The best order of 5 unequal ions in a quartic well

5 classical particles move on the x axis: 3 of kind A (charge q = 1, trap energy 0.25x⁴), 1 of kind B (charge q = 2, trap energy 0.5x⁴) and 1 of kind C (charge q = 9, trap energy 2.25x⁴). A pair at distance r adds qq′/r. Find the order in the ground state, and enclose its energy E₀.

Bounds, including the cost of other orders, are rounded outwards (lower ones down, upper ones up), and the closest rival's energy down and its slack up. Percentages come from the printed bounds.

In a fixed order each pair energy is convex in x′ − x, so it lies above its tangent at trial positions, a constant force qq′/r². The particles then decouple. With G the net force on one from the others, minimizing qx⁴/4 − Gx gives E ≥ E_trial − Σ [qx⁴/4 − Gx + ¾(G⁴/q)^(1/3)] for that whole order. Take ABAAC at −1.94, −1.32, −0.71, −0.18, 1.11. For each later particle, a row gives the distance, the pair energy and the force on that particle.
A₁ | 0.62, 3.2258, 5.203 | 1.23, 0.813, 0.661 | 1.76, 0.5682, 0.323 | 3.05, 2.9508, 0.967
B₂ | 0.61, 3.2787, 5.375 | 1.14, 1.7544, 1.539 | 2.43, 7.4074, 3.048
A₃ | 0.53, 1.8868, 3.56 | 1.82, 4.9451, 2.717
A₄ | 1.29, 6.9767, 5.408
particle | G | qx³ | slack
A₁ | −7.154 | −7.301 | 0.00097
B₂ | −4.759 | −4.6 | 0.0012
A₃ | −0.241 | −0.358 | 0.0049
A₄ | 0.014 | −0.006 | 0.0053
C₅ | 12.14 | 12.309 | 0.00043
The rows' pair energies sum to 7.5578 + 12.4405 + 6.8319 + 6.9767, and the trap adds 8.5386. The minimum for ABAAC is therefore in [42.332, 42.346].

trial for ABAAC | lower | upper | gap/E₀
equal spacing 0.8 from −2.2, matched to the equilibrium | 19 | 46 | 64%
equilibrium rounded to 0.1 | 41.74 | 42.38 | 1.5%
equilibrium rounded to 0.01 | 42.332 | 42.346 | 0.033%
equilibrium rounded to 0.001 | 42.344628 | 42.344645 | 4.0×10⁻⁵%

The closest rival, AABAC, taken at −1.955, −1.479, −0.887, −0.205, 1.104, has the unbalanced forces 0.017, −0.023, 0.015, −0.001, −0.006, so it can't go below its energy less its slack, 42.483 − 0.001 = 42.482. Certifying all 10 orders (up to reflection) at their equilibria, in interval arithmetic, took 0.02 s.
rank | order | spacings | E, at least
1 | ABAAC | 0.61, 0.61, 0.53, 1.29 | 42.344641
2 | AABAC | 0.48, 0.59, 0.68, 1.31 | 42.483
3 | BAAAC | 0.59, 0.47, 0.52, 1.27 | 42.505
4 | AAABC | 0.47, 0.46, 0.62, 1.52 | 42.817
5 | ABACA | 0.64, 0.68, 1.35, 1.16 | 43.57
6 | ACAAB | 1.16, 1.32, 0.52, 0.62 | 43.66
7 | AABCA | 0.49, 0.63, 1.56, 1.16 | 43.85
8 | AACAB | 0.50, 1.17, 1.30, 0.66 | 45.13
9 | AACBA | 0.51, 1.17, 1.50, 0.65 | 45.18
10 | AAACB | 0.49, 0.50, 1.28, 1.37 | 45.21
The first equilibrium's energy is at most 42.344642. So 42.344641 ≤ E₀ ≤ 42.344642, and the ground state is ABAAC. Any inequivalent order costs at least 0.13 more, about 0.31% of E₀.